A sum of squares for a cluster–Ising model on a strip of four triangles

Each site has a spin ½ with Pauli matrices X, Y, Z, and a string is a product of these. Enclose the lowest eigenvalue E₀ of
  (a) H = −X₁Z₂Z₃ − Z₁X₂Z₃Z₄ − Z₁Z₂X₃Z₄Z₅ − Z₂Z₃X₄Z₅Z₆ − Z₃Z₄X₅Z₆ − Z₄Z₅X₆ − Z₁Z₂ − Z₁Z₃ − 3Z₂Z₃ − 3Z₂Z₄ − 3Z₃Z₄ − 3Z₃Z₅ − 3Z₄Z₅ − Z₄Z₆ − Z₅Z₆
  (b) H = −2X₁Z₂Z₃ − 2Z₁X₂Z₃Z₄ − 4Z₁Z₂X₃Z₄Z₅ − 4Z₂Z₃X₄Z₅Z₆ − 2Z₃Z₄X₅Z₆ − 2Z₄Z₅X₆ − 2Z₁Z₂ − 2Z₁Z₃ − Z₂Z₃ − Z₂Z₄ − Z₃Z₄ − Z₃Z₅ − Z₄Z₅ − 2Z₄Z₆ − 2Z₅Z₆

Bounds are rounded outwards (lower ones down, upper ones up). Unless stated otherwise, percentages come from the rounded numbers as printed.

(a) Giving each term its own lowest eigenvalue, E₀ ≥ −25. The aim is to write the energy as a constant plus squares A†A, whose means cannot be negative. H is unchanged by the site permutation (1 6)(2 5)(3 4). Average the ground state over the group that this generates, and write ≃ between operators that then have equal means. Then H ≃ −2X₁Z₂Z₃ − 2Z₁X₂Z₃Z₄ − 2Z₁Z₂X₃Z₄Z₅ − 2Z₁Z₂ − 2Z₁Z₃ − 6Z₂Z₃ − 6Z₂Z₄ − 3Z₃Z₄. In A†A, two strings with real coefficients leave a cross term only if they commute, and a relative factor i reverses that. Take
  A₁ = 8 − 8Z₂Z₃ + 2iZ₁Y₂Z₄ + iZ₁Z₂Y₃Z₅
    A₁†A₁ = 133 − 128Z₂Z₃ − 32Z₁X₂Z₃Z₄ − 16Z₁X₃Z₅
  A₂ = 2 − X₁Z₂Z₃ − Z₁Z₂ − Z₁Z₃
    A₂² = 7 − 4X₁Z₂Z₃ − 4Z₁Z₂ − 4Z₁Z₃ + 2Z₂Z₃
  A₃ = 8Z₂Z₃ − 3Z₂Z₄ − 5Z₂Z₅ + iZ₁Z₂Y₃Z₅ − 2iZ₁Y₃Z₄Z₅
    A₃†A₃ = 103 − 48Z₃Z₄ − 80Z₃Z₅ + 16Z₁X₃Z₅ − 32Z₁Z₂X₃Z₄Z₅ + 30Z₄Z₅ − 4Z₂Z₄ ≃ 103 − 48Z₃Z₄ − 84Z₂Z₄ + 16Z₁X₃Z₅ − 32Z₁Z₂X₃Z₄Z₅ + 30Z₂Z₃
Let W = A₁†A₁ + 8A₂² + A₃†A₃, and compare it with the energy term by term:
operator | coefficient in W | in 16H
X₁Z₂Z₃ | 8·(−4) = −32 | −32
Z₁X₂Z₃Z₄ | −32 | −32
Z₁Z₂X₃Z₄Z₅ | −32 | −32
Z₁Z₂ | 8·(−4) = −32 | −32
Z₁Z₃ | 8·(−4) = −32 | −32
Z₂Z₃ | −128 + 8·2 + 30 = −82 | −96
Z₂Z₄ | −84 | −96
Z₃Z₄ | −48 | −48
Z₁X₃Z₅ | −16 + 16 = 0 | 0
1 | 133 + 8·7 + 103 = 292 | 0
So 16H ≃ W − 292 − 14Z₂Z₃ − 12Z₂Z₄. As ⟨W⟩ ≥ 0 and no string's mean exceeds 1 in size, E₀ ≥ (−292 − 14 − 12)/16 = −159/8 = −19.875.

For an upper bound, take these blocks side by side (unnormalized, with Z = 1 on ↑):
  |↑↓↓⟩ + |↓↓↑⟩ + 5|↓↓↓⟩ on sites 1, 5 and 6, with ⟨X₁⟩ = 10/27, ⟨Z₁⟩ = ⟨Z₆⟩ = −25/27, ⟨Z₅⟩ = −1, ⟨Z₁Z₅⟩ = ⟨Z₅Z₆⟩ = 25/27, ⟨X₅Z₆⟩ = 0, ⟨Z₅X₆⟩ = −10/27
  |↓↓↓⟩ on sites 2, 3 and 4, with ⟨Z₂⟩ = ⟨Z₃⟩ = ⟨Z₄⟩ = −1, ⟨Z₂Z₃⟩ = ⟨Z₂Z₄⟩ = ⟨Z₃Z₄⟩ = 1, ⟨X₂Z₃Z₄⟩ = ⟨Z₂X₃Z₄⟩ = ⟨Z₂Z₃X₄⟩ = 0
A term's mean is the product of its parts' means in the blocks. This gives ⟨H⟩ = −10/27 − (−1)·(−10/27) − (−25/27)·(−1) − (−25/27)·(−1) − 3 − 3 − 3 − 3·(−1)·(−1) − 3·(−1)·(−1) − (−1)·(−25/27) − 25/27 = −175/9 ≤ −19.4444.

Hence −19.875 ≤ E₀ ≤ −19.4444, a gap of 2.2% of the trial energy's depth below the spectrum's mean (at 0). Numerically (uncertified) E₀ ≈ −19.7203, so the upper bound has 64% of the slack. Of the unrounded lower bound's slack in the ground state, in shares rounded to add up, the squares in turn hold 31%, 25%, 27%, and the leftover terms 17%.

(b) Term by term, E₀ ≥ −29. Average as before. Then H ≃ −4X₁Z₂Z₃ − 4Z₁X₂Z₃Z₄ − 8Z₁Z₂X₃Z₄Z₅ − 4Z₁Z₂ − 4Z₁Z₃ − 2Z₂Z₃ − 2Z₂Z₄ − Z₃Z₄. Take
  A₁ = 10 − 8Z₂Z₃X₄Z₅Z₆ − 2Z₂Z₄ − Z₃Z₄ − 2Z₄Z₅ − 2Z₄Z₆
    A₁² = 177 − 160Z₂Z₃X₄Z₅Z₆ − 40Z₂Z₄ − 20Z₃Z₄ − 40Z₄Z₅ − 40Z₄Z₆ + 4Z₂Z₃ + 8Z₂Z₅ + 8Z₂Z₆ + 4Z₃Z₅ + 4Z₃Z₆ + 8Z₅Z₆ ≃ 177 − 160Z₁Z₂X₃Z₄Z₅ − 36Z₂Z₄ − 20Z₃Z₄ − 36Z₂Z₃ − 40Z₁Z₃ + 8Z₂Z₅ + 8Z₁Z₅ + 4Z₁Z₄ + 8Z₁Z₂
  A₂ = 8 − 4X₁Z₂Z₃ − 3Z₁X₂Z₃Z₄ − 4Z₁Z₂ − 2Z₁Z₃
    A₂² = 109 − 64X₁Z₂Z₃ − 48Z₁X₂Z₃Z₄ − 64Z₁Z₂ − 32Z₁Z₃ + 24Y₁Y₂Z₄ + 12X₂Z₄ + 16Z₂Z₃
  A₃ = 3 − 8Z₂Z₃ + Z₃Z₄ + Z₃Z₅ + 2iZ₁Y₂Z₄ + 2iY₂Z₃Z₄ + Z₃Z₆ − 4iY₁X₂Z₃Z₄
    A₃†A₃ = 100 − 48Z₂Z₃ + 6Z₃Z₄ + 6Z₃Z₅ + 6Z₃Z₆ − 16Z₂Z₄ − 16Z₂Z₅ − 32Z₁X₂Z₃Z₄ − 32X₂Z₄ − 16Z₂Z₆ − 64Y₁Y₂Z₄ + 2Z₄Z₅ + 2Z₄Z₆ + 2Z₅Z₆ + 8Z₁Z₃ + 16X₁Z₂Z₃ ≃ 100 − 46Z₂Z₃ + 6Z₃Z₄ − 10Z₂Z₄ + 6Z₁Z₄ − 16Z₂Z₅ − 32Z₁X₂Z₃Z₄ − 32X₂Z₄ − 16Z₁Z₅ − 64Y₁Y₂Z₄ + 10Z₁Z₃ + 2Z₁Z₂ + 16X₁Z₂Z₃
Let W = 6A₁² + 8A₂² + 3A₃†A₃:
operator | in W | in 120H
X₁Z₂Z₃ | 8·(−64) + 3·16 = −464 | −480
Z₁X₂Z₃Z₄ | 8·(−48) + 3·(−32) = −480 | −480
Z₁Z₂X₃Z₄Z₅ | 6·(−160) = −960 | −960
Z₁Z₂ | 6·8 + 8·(−64) + 3·2 = −458 | −480
Z₁Z₃ | 6·(−40) + 8·(−32) + 3·10 = −466 | −480
Z₂Z₃ | 6·(−36) + 8·16 + 3·(−46) = −226 | −240
Z₂Z₄ | 6·(−36) + 3·(−10) = −246 | −240
Z₃Z₄ | 6·(−20) + 3·6 = −102 | −120
Z₂Z₅ | 6·8 + 3·(−16) = 0 | 0
Z₁Z₅ | 6·8 + 3·(−16) = 0 | 0
Z₁Z₄ | 6·4 + 3·6 = 42 | 0
Y₁Y₂Z₄ | 8·24 + 3·(−64) = 0 | 0
X₂Z₄ | 8·12 + 3·(−32) = 0 | 0
1 | 6·177 + 8·109 + 3·100 = 2234 | 0
So 120H ≃ W − 2234 − 16X₁Z₂Z₃ − 22Z₁Z₂ − 14Z₁Z₃ − 14Z₂Z₃ + 6Z₂Z₄ − 18Z₃Z₄ − 42Z₁Z₄. Thus E₀ ≥ (−2234 − 16 − 22 − 14 − 14 − 6 − 18 − 42)/120 = −1183/60 ≥ −19.7167.

For an upper bound, start from the state with X₁Z₂Z₃ = Z₁X₂Z₃Z₄ = Z₁Z₂X₃Z₄Z₅ = Z₄Z₅X₆ = Z₃Z₄X₅Z₆ = Z₂Z₃X₄Z₅Z₆ = 1. With c = cos θ and s = sin θ, U = exp(iθG/2) has U†PU = cP + i·sPG if P anticommutes with G. Apply U in turn for
  G = Z₄Y₆, c₁ = 15/17, s₁ = 8/17
  G = Z₂Z₃Y₄Z₅, c₂ = 12/13, s₂ = 5/13
  G = Y₂Z₃Z₄, c₃ = 15/17, s₃ = 8/17
  G = Z₂Y₃Z₄Z₅, c₄ = 12/13, s₄ = 5/13
Only products of the fixed strings have nonzero means in the starting state, so ⟨X₁Z₂Z₃⟩ = c₃c₄ = 180/221, ⟨Z₁X₂Z₃Z₄⟩ = c₃ = 15/17, ⟨Z₁Z₂X₃Z₄Z₅⟩ = c₄ = 12/13, ⟨Z₂Z₃X₄Z₅Z₆⟩ = c₂ = 12/13, ⟨Z₃Z₄X₅Z₆⟩ = c₁ = 15/17, ⟨Z₄Z₅X₆⟩ = c₁c₂ = 180/221, ⟨Z₁Z₂⟩ = s₃ = 8/17, ⟨Z₁Z₃⟩ = s₄ = 5/13, ⟨Z₂Z₃⟩ = s₃s₄ = 40/221, ⟨Z₂Z₄⟩ = ⟨Z₃Z₄⟩ = ⟨Z₃Z₅⟩ = 0, ⟨Z₄Z₅⟩ = s₁s₂ = 40/221, ⟨Z₄Z₆⟩ = s₂ = 5/13, ⟨Z₅Z₆⟩ = s₁ = 8/17. This gives ⟨H⟩ = −2·(180/221) − 2·(15/17) − 4·(12/13) − 4·(12/13) − 2·(15/17) − 2·(180/221) − 2·(8/17) − 2·(5/13) − 40/221 − 40/221 − 2·(5/13) − 2·(8/17) = −3968/221 ≤ −17.9547.

Hence −19.7167 ≤ E₀ ≤ −17.9547, a gap of 9.8% of the trial energy's depth below the spectrum's mean (at 0). Numerically E₀ ≈ −18.8133, so the lower bound has 51% of the slack. The squares hold 14%, 10%, 9%, and the leftover terms 67%.